Enclosing the natural occupation numbers of MgSe

MgSe has a bond of 2.27 Å, with z pointing from Mg to Se. Ĥ is the Coulomb Hamiltonian of 8 electrons (38 more are frozen) in 8 orbitals: 10σ² 11σ² 5π⁴ of Hartree–Fock (RHF) in cc-pVTZ, and the 4 virtual combinations closest to the ANO-RCC-MB space. Its rounded integrals define a finite-basis problem, not the continuum one. Energies are in mEh, with totals counted from E(RHF) = −2599.495 Eh. The Fock levels are 10σ −776 (83% on Se), 11σ −331 (67% on Se), 5π −286 (89% on Se), 12σ −46 (80% on Mg), 6π 79 (89% on Mg) and 13σ 244 (70% on Mg). Percentages are uncertified weights of orbitals on atoms and, below, of vectors in excitations i → a of the RHF determinant (only the largest are listed).

ψ is the lowest of 492 ¹A₁ states (in C₂v), and n₁ ≥ … ≥ n₈ are the eigenvalues of its spin-summed one-electron density matrix. Given sharp floors L under its energy and β under the next level, bound them from the energies E and occupations of trial states φ: the normalized Møller–Plesset wavefunctions through a given order. Bounds are rounded outwards. Widths are taken from the printed bounds; other table entries, intermediate steps and diagnostics use unrounded values.

As an exception, sums of occupations come from their rounded bounds. The margin (±) from Weyl's inequality is rounded up.

The second ¹A₁ level (61% 11σ → 12σ), rounded down, is β = 62. A verified Cholesky factorization of Ĥ − β plus a rank-one term proves that only ψ lies below it (this step needs the whole matrix, and is not timed below). A converged Temple bound gives L ≈ −46.7383. By Eckart, the angle between φ and ψ has sin²θ ≤ (E − L)/(β − L). Half of any orbital's occupation is a probability, sin²α, and no measurement separates two states by more than their angle, so α moves by at most θ. By min–max this holds for each n_k.

Order 3 lies 4.8827 above L, so θ ≤ arcsin √(4.8827/108.738) ≈ 0.2136. Its n₅ = 0.1055 has α = 0.2317, so ψ's lies between 2 sin²(0.2317 − θ) and 2 sin²(0.2317 + θ), in [0.0006, 0.3710]. Its n₄ = 1.8893 has α = 1.3333, so ψ's lies between 2 sin²(1.3333 − θ) and 2 sin²(1.3333 + θ), in [1.620, 1.999]. Weyl's inequality with the trace distance gives only n₅ = 0.1055 ± 0.424, which does not even prove it positive. The last column divides by the uncertified true n₅ = 0.120.
φ | dimension | ms to find φ | E − L | θ ≤ | true θ (uncertified) | n₄ of φ | of ψ | n₅ of φ | of ψ | width/n₅
RHF | 1 | <0.1 | 46.7 | 0.715 | 0.34 | 2 | [1.140, 2] | 0 | [0, 0.860] | 7.2
order 1 | 51 | 0.3 | 11.9 | 0.338 | 0.18 | 1.9509 | [1.549, 2] | 0.0468 | [0, 0.444] | 3.7
order 2 | 333 | 0.5 | 5.26 | 0.222 | 0.089 | 1.9225 | [1.667, 2] | 0.0732 | [0, 0.324] | 2.7
order 3 | 485 | 0.6 | 4.88 | 0.214 | 0.062 | 1.8893 | [1.620, 1.999] | 0.1055 | [0.0006, 0.3710] | 3.1
order 4 | 492 | 0.7 | 7.00 | 0.257 | 0.056 | 1.8858 | [1.543, 2] | 0.1084 | [0, 0.446] | 3.7
order 6 | 492 | 0.8 | 19.8 | 0.442 | 0.083 | 1.8761 | [1.184, 2] | 0.1180 | [0, 0.804] | 6.7
order 8 | 492 | 1 | 62.6 | 0.862 | 0.14 | 1.8681 | [0.377, 2] | 0.1261 | [0, 1.614] | 13

With order 3's θ ≤ 0.214:
occupation | φ's natural orbital | in φ | α | in ψ
n₁ | 100% 10σ | 1.9953 | 1.5225 | [1.866, 2]
n₂, n₃ | 100% 5π | 1.9658 | 1.4396 | [1.771, 2]
n₄ | 100% 11σ | 1.8893 | 1.3333 | [1.620, 1.999]
n₅ | 90% 12σ | 0.1055 | 0.2317 | [0.0006, 0.3710]
n₆, n₇ | 100% 6π | 0.0357 | 0.1340 | [0, 0.232]
n₈ | 90% 13σ | 0.0070 | 0.0590 | [0, 0.145]

The weak occupations, from n₅ on, add up to [0.00, 0.98], while 8 less the others gives [0.00, 0.98]. No occupation is proved to lie between 0.02 and 1.98, a common rule for choosing active orbitals, and 8 remain undecided. Lowering L by 0.1 would widen n₅ to [0.0005, 0.3743], by 1 to [0, 0.403] and by 10 to [0, 0.626].

Varying Mg–Se, with new orbitals, order 3 gives:
Mg–Se | E − L | β − L | θ ≤ | n₄ of φ | of ψ | n₅ of φ | of ψ
2.00 Å | 3.63 | 119 | 0.176 | 1.9207 (11σ) | [1.730, 1.999] | 0.0758 (12σ) | [0.0008, 0.2635]
2.27 Å | 4.88 | 109 | 0.214 | 1.8893 (11σ) | [1.620, 1.999] | 0.1055 (12σ) | [0.0006, 0.3710]
2.70 Å | 2.73 | 96 | 0.170 | 1.8335 (11σ) | [1.601, 1.970] | 0.1542 (12σ) | [0.024, 0.381]
3.10 Å | 3.45 | 65 | 0.234 | 1.8292 (11σ) | [1.489, 1.992] | 0.1477 (12σ) | [0.003, 0.474]
3.60 Å | 4.63 | 25 | 0.448 | 1.8601 (11σ) | [1.140, 2] | 0.0994 (12σ) | [0, 0.776]